Seven spin-½ electrons on Haldane's sphere at 2l = 18 with Coulomb repulsion in the n = 1 level, total spin 5/2

N = 7 spin-½ electrons share the 19 orbitals of one Landau level on a sphere, a finite shell with l = 9. That is the value 2l = 3 N − 3 of Laughlin's ν = 1/3 state. With n_m the number of pairs of angular momentum 2l − m (spin triplets for odd m, singlets otherwise), and Haldane's pseudopotentials V_m as coefficients,
H = 0.6933 n₀ + 0.4818 n₁ + 0.5406 n₂ + 0.3815 n₃ + 0.3234 n₄ + 0.2891 n₅ + 0.2658 n₆ + 0.2488 n₇ + 0.2358 n₈ + 0.2256 n₉ + 0.2176 n₁₀ + 0.2111 n₁₁ + 0.2058 n₁₂ + 0.2017 n₁₃ + 0.1984 n₁₄ + 0.1958 n₁₅ + 0.194 n₁₆ + 0.1928 n₁₇ + 0.1922 n₁₈.
These are the rounded values for 1/r (in units of e²/εℓ) in the n = 1 Landau level, with r the chord in magnetic lengths ℓ and radius √8. There is no neutralizing background. Bound the lowest energy E with total spin S = 5/2.

Bounds are rounded outwards (lower ones down, upper ones up), and the certificate's constant down. Gaps come from the printed numbers.

The 19 numbers n_m ≥ 0 sum to 21, of which S(S + 1)/2 + 3N(N − 2)/8 = 35/2 are triplets. Spread evenly over the pair states they give 6.869, the mean energy of all 465,120 states with S = S_z = 5/2. The best S = 5/2 vector in 15,858 occupation states (6 s) gives E ≤ 6.015. Gaps to the upper bound are given as shares of the 0.854 gained below that mean.

Minimizing ⟨H⟩ over mean n_m, under conditions that every state obeys, bounds E from below. The rank-k density multipole has the square G_k = 7 + 2 Σ R_k(m) n_m ≥ 0, where the 6j symbol in R_k(m) = 19(−1)^m{9 9 18−m; 9 9 k} makes it a polynomial in x = (18 − m)(19 − m)/180 − 1: R₁ = x, R₂ = (180 x² + x − 60)/119. The spin density gives G′_k = 21 + 2 (Σ_triplet − 3 Σ_singlet) R_k n_m ≥ 0.
With G₁ alone, the minimum 5.521 has n₅ = 5.88, n₆ = 3.5 and n₇ = 11.62, where R₁ ≈ 0.011, −0.133, −0.267 and G₁ = 0.
With G₁ and G₂ alone, the minimum 5.823 has n₁ ≈ 0.871, n₅ ≈ 15.83, n₁₇ ≈ 0.794 and n₁₈ = 3.5, where R₂ ≈ 0.243, −0.504, 0.967, 1.000 and G₁ = G₂ = 0.
With G₁, …, G₃ alone, the minimum 5.844 has n₁ ≈ 1.27, n₅ ≈ 13.07, n₆ ≈ 2.21, n₁₅ ≈ 3.16 and n₁₈ ≈ 1.29, where R₃ ≈ −0.177, −0.031, 0.185, −0.628, −1.000 and G₁ = G₂ = G₃ = 0.
Each row gives the bound, and the multipole that its minimum violates most (relative to its constant term), both from unrounded n_m.
conditions | E ≥ | gap | worst multipole | time
G_k, k ≤ 1 | 5.521 | 58% | G₂ = −12 | 2 ms
G_k, k ≤ 2 | 5.823 | 22% | G₁₁ = −9.9 | 2 ms
G_k, k ≤ 3 | 5.844 | 20% | G₁₁ = −1.3 | 3 ms
G_k, k ≤ 4 | 5.844 | 20% | G₁₁ = −1.3 | 3 ms
G_k, k ≤ 5 | 5.844 | 20% | G₁₁ = −1.3 | 4 ms
G_k, k ≤ 6 | 5.844 | 20% | G₁₁ = −1.1 | 4 ms
G_k, k ≤ 8 | 5.844 | 20% | G₁₁ = −1.1 | 3 ms
G_k, k ≤ 10 | 5.844 | 20% | G₁₁ = −1.1 | 5 ms
G_k, k ≤ 12 | 5.844 | 20% | all ≥ 0 | 7 ms
all G_k, G′_k | 5.844 | 20% | all ≥ 0 | 30 ms
Onsager's choice, subtracting the potential's own multipole expansion, gives 4.985 (gap 121%).

A rounded certificate for the full linear program subtracts
0.099 G₁ + 0.0392 G₂ + 0.0076 G₃
from H, leaving the constant −1.02060 and pair energies ≥ 0.32684. So E ≥ 21·0.32684 − 1.02060 ≥ 5.843. The best trial state's excess of 0.172 over that sits, by unrounded values, in G₂ (32%), n₃ (31%), G₃ (26%) and G₁ (4%), with the other 7% in smaller terms. The unrounded certificate, which isn't printed, proves the stronger 5.844.

For cubic O, O†O + OO† has no three-body part, so it constrains the n_m too. Its positivity for O = a†a†a† (T1: 49 blocks up to 6×6, 80 ms) leaves the bound as it is. Adding O = a†a†a (T2: 55 blocks up to 19×19, 0.3 s) gives 5.915 (gap 12%). In all, 5.915 ≤ E ≤ 6.015, with the lower bound from the run with T2, whose own certificate isn't printed.

The mean n_m for m ≤ 9 at each optimum, and the structure factor from all the unrounded n_m (uncertified):
m | x | spread evenly | linear program | + T1, T2 | best trial
0 | 0.90 | 0.68 | 0 | 0.00 | 0.0002
1 | 0.70 | 3.58 | 1.31 | 1.55 | 1.83
2 | 0.51 | 0.61 | 0 | 0.00 | 0.01
3 | 0.33 | 3.17 | 0 | 0.71 | 2.51
4 | 0.17 | 0.53 | 0 | 2.20 | 0.98
5 | 0.01 | 2.76 | 12.42 | 7.54 | 5.23
6 | −0.13 | 0.46 | 2.96 | 0.60 | 0.70
7 | −0.27 | 2.35 | 0 | 2.73 | 2.49
8 | −0.39 | 0.39 | 0 | 0.20 | 0.53
9 | −0.50 | 1.94 | 0 | 1.43 | 1.84
G_k/7 for k = 1, …, 12, linear program: 0, 0, 0, 3.31, 0.26, 0, 0.20, 2.16, 1.74, 0.56, 0, 0.04.
+ T1, T2: 0.002, 0.06, 0.48, 2.27, 0.60, 0.40, 0.52, 1.17, 1.45, 1.05, 0.65, 0.50.
Best trial: 0.01, 0.20, 0.82, 1.37, 0.94, 0.60, 0.72, 0.96, 1.03, 0.81, 0.64, 0.59.

The same conditions, spin by spin:
S | E ≥ | E ≤
1/2 | 5.909 | 6.016
3/2 | 5.910 | 6.015
5/2 | 5.915 | 6.015
7/2 | 5.937 | 6.015
No spin is excluded for the ground state. A Zeeman term −B S_z forces S = 7/2 when B > 0.100.